A Delsarte–Yudin test of 33 mutually unbiased real bases in dimension 64 as a ground state of 1/r⁶ on ℝP⁶³

N = 2112 undirected axes in ℝ⁶⁴ act as classical particles. Two at an angle θ have the distance r = sin θ. The energy E sums 1/r⁶ over all 2229216 pairs, and E₀ is its minimum. The candidate is all 33 mutually unbiased bases that are known to exist here.

Bounds are rounded outwards (lower ones down, upper ones up).

A vector is orthogonal to the 63 others of its basis, and has squared overlap 1/64 with the 2048 in other bases.

With t = cos²θ, a pair has f(t) = 1/(1 − t)³. The zonal polynomials of ℝP⁶³ are P₁ = (64t − 1)/63, P₂ = (1496t² − 132t + 1)/1365, P₃ = (22848t³ − 4760t² + 204t − 1)/18291, … Decimals are calculated from unrounded values, and then rounded.
t | partners n | f | P₁ | P₂ | P₃
0 | 63 | 1 | −1/63 | 1/1365 | −1/18291
1/64 | 2048 | 262144/250047 | 0 | −17/33280 | 217/3567616
So E/N = ½ Σ n f = 1105.039998. The candidate's structure factors S_k = 1 + Σ n P_k are S₁ = 0, S₂ = 0, S₃ = 1953/1742, so it's a 2-design. Any configuration's S_k are sums of squares, and for h = Σ c_k P_k,
2E/N = 2112c₀ − h(1) + Σ n (f − h) + Σ_(k≥1) c_k S_k.
A bound needs h ≤ f and c₁, c₂, … ≥ 0.

Equality needs h to touch f at each of the candidate's values of t, tangentially except at 0. That takes degree 2, which the design's strength covers. The divided differences of f at 0, 1/64, 1/64 are
order 0: 1, 262144/250047, 262144/250047
order 1: 774208/250047, 3.195059519
order 2: 6.323815313
Newton's products expand as
t = 1/64 + (63/64) P₁
t(t − 1/64) = 21/45056 + (4977/69632) P₁ + (1365/1496) P₂
So h = 29209/27783 + 3.499870495 P₁ + 5.770058758 P₂. The slack f − h = (4096/5250987)t(t − 1/64)²(13441 − 20225t + 8107t²)/(1 − t)³ is nonnegative on [0, 1).

Hence E₀/N ≥ (2112c₀ − h(1))/2 ≈ (2112 × 29209/27783 − 10.3212556)/2. Both slack sums vanish exactly on the candidate, so it is a ground state, and 1105.03999 ≤ E₀/N ≤ 1105.04000. Newton's products have no negative coefficient on P₁, P₂, …, so the proof works for every f with nonnegative derivatives: the candidate is universally optimal in Cohn and Kumar's sense.

Lower degrees give 1104.992 (degree 1, contacts at 0.015).